He₂³⁺ along a magnetic field of 1.2e9 T

Nuclei of charges 2 and 2 are fixed on the z axis at −0.1 and 0.1, at distances r₁ and r₂ from the electron. In atomic units the nonrelativistic electron has H = ½(p + A)² − 2500 − 2/r₁ − 2/r₂, with A = 2500(−y, x, 0), so B = 5000, and the lowest Landau level is at 0. In the 3D continuum, enclose E, the lowest level with L_z = −1.

Bounds, including those on constants and percentages, are rounded outwards (lower ones down, upper ones up), as are the least and greatest depths. Gaps and percentages come from the printed numbers.

A share 0.028 of p²/2 holds the united charge's level n = 2 at −2/0.028, and lowers the Landau level by 5000(1 − √0.972) ≈ 70.5, so E ≥ −142.

The Landau level n costs 5000n. Let Vₙ(z) be the attraction's element between levels 0 and n. A unit charge at the origin has V₀ = 50·[(1 − 2ζ²)g + 2ζ]/2, with ζ = 50·|z| and g = √π exp(ζ²) erfc ζ. That peaks at ½√(2500π) ≤ 44.4, where (Vₙ/V₀)² = 1/8, 3/64 and 25/1024 for n = 1, 2, 3, and falls as 1/|z| − 0.0004/|z|³. On n ≥ 1, a computed matrix norm gives 1/r ≤ 0.73n√B, so the attraction uses at most 4·0.73/√5000 ≤ 0.042 of those levels' cost. Completing the square on them puts E between the lowest levels of the 1D wells V₀ (of all the nuclei) and
  W = V₀ + Y/0.958,  Y = Σ Vₙχₙ over all n ≥ 1.
Freezing z gives χₙ = Vₙ/(5000n), and Schur's test allows the smoothed χₙ = (5000n + ½p_z²)⁻¹Vₙ. The table's Y is summed from unrounded Vₙ.
z | axial attraction | V₀ | V₁ | V₂ | frozen Y | smoothed Y
0 | 40.0 | 38.5 | 0.961 | 0.058 | 1.9e-4 | 2.1e-4
0.1 | ∞ | 98.5 | 31.4 | 19 | 0.26 | 0.19
0.1075 | 276 | 90.7 | 24.7 | 13 | 0.15 | 0.13
0.115 | 143 | 78.6 | 16.4 | 7.2 | 0.061 | 0.062
0.13 | 75.4 | 58.9 | 7.07 | 2.0 | 0.010 | 0.013
0.16 | 41.0 | 38.0 | 1.79 | 0.23 | 6.5e-4 | 8.2e-4
0.25 | 19.0 | 18.8 | 0.168 | 0.0047 | 5.7e-6 | 6.0e-6
0.7 | 5.83 | 5.83 | 0.00371 | 6.5e-6 | 2.7e-9 | 2.8e-9

The nodes of u″ = −q²u, q² = 2(depth + ε), count the levels below ε. Take ε = −50.3 with the frozen W's greatest depth in each step, and ε = −36.8 with V₀'s least. Start from u′(0) = 0, by symmetry, and carry q and u′/u unrounded.
z | greatest | q | final u′/u | least | q | final u′/u
0 to 0.04 | 44.4 | 3.44i | 0.469 | 38.5 | 1.84 | −0.136
0.04 to 0.06 | 54 | 2.72 | 0.318 | 44.2 | 3.85 | −0.434
0.06 to 0.075 | 67.1 | 5.80 | −0.186 | 53.8 | 5.83 | −0.952
0.075 to 0.087 | 83.2 | 8.11 | −0.981 | 66.9 | 7.76 | −1.70
0.087 to 0.101 | 98.9 | 9.86 | −2.38 | 83 | 9.61 | −3.07
0.101 to 0.114 | 98.6 | 9.83 | −3.76 | 80.1 | 9.31 | −4.38
0.114 to 0.13 | 80.4 | 7.76 | −5.04 | 58.8 | 6.63 | −5.47
0.13 to 0.14 | 59 | 4.17 | −5.49 | 49.7 | 5.08 | −6.06
0.14 to 0.17 | 49.9 | 0.894i | −6.54 | 33.9 | 2.41i | −7.19
0.17 to 0.22 | 34 | 5.71i | −7.26 | 22.4 | 5.37i | −8.91
Beyond 0.22 the depths 22.6 and 0 add a node if u′/u < −7.44 and −8.58. With 0 and 1 nodes in z > 0, −50.3 ≤ E ≤ −36.8.

With fine steps, and χ₁ to χ_N smoothed and used in the trial f(z)(|0⟩ + Σχₙ|n⟩):
N | lower | upper | gap/binding | seconds
0 | −43.723 | −43.689 | 0.078% | 0.6
1 | −43.7200 | −43.7107 | 0.021% | 0.6
3 | −43.7195 | −43.7145 | 0.011% | 0.6
10 | −43.7194 | −43.7152 | 0.0096% | 0.5
40 | −43.7193 | −43.7152 | 0.0094% | 0.6
Relative gaps use the electron's binding energy at the best upper bound, 43.7152, or about 1190 eV. The adiabatic approximation, which keeps V₀ alone, has its level between −43.6919 and −43.6894. So the fine steps account for a gap of at most 0.0058%, and that approximation misses between 0.053% and 0.069% of the binding. The binding energy is overstated 3.2 times by the shared kinetic energy.

The adiabatic state has ⟨V₀⟩ ≈ 51.9 and √⟨z²⟩ ≈ 0.130 (uncertified), and rms distance from the axis √(4/5000) ≈ 0.0283.

At spacing R the nuclei repel with 4/R:
R | E from | to | total from | to
0.05 | −59.147 | −59.139 | 20.853 | 20.861
0.1 | −53.504 | −53.498 | −13.504 | −13.498
0.15 | −48.153 | −48.147 | −21.487 | −21.480
0.2 | −43.720 | −43.715 | −23.720 | −23.715
0.3 | −37.341 | −37.336 | −24.008 | −24.002
0.4 | −33.280 | −33.276 | −23.280 | −23.276
0.8 | −27.145 | −27.141 | −22.145 | −22.141
So the total has a local minimum between R = 0.2 and 0.4. A lone He⁺ with L_z = −1 has its lowest level between −24.152 and −24.149, below every total here.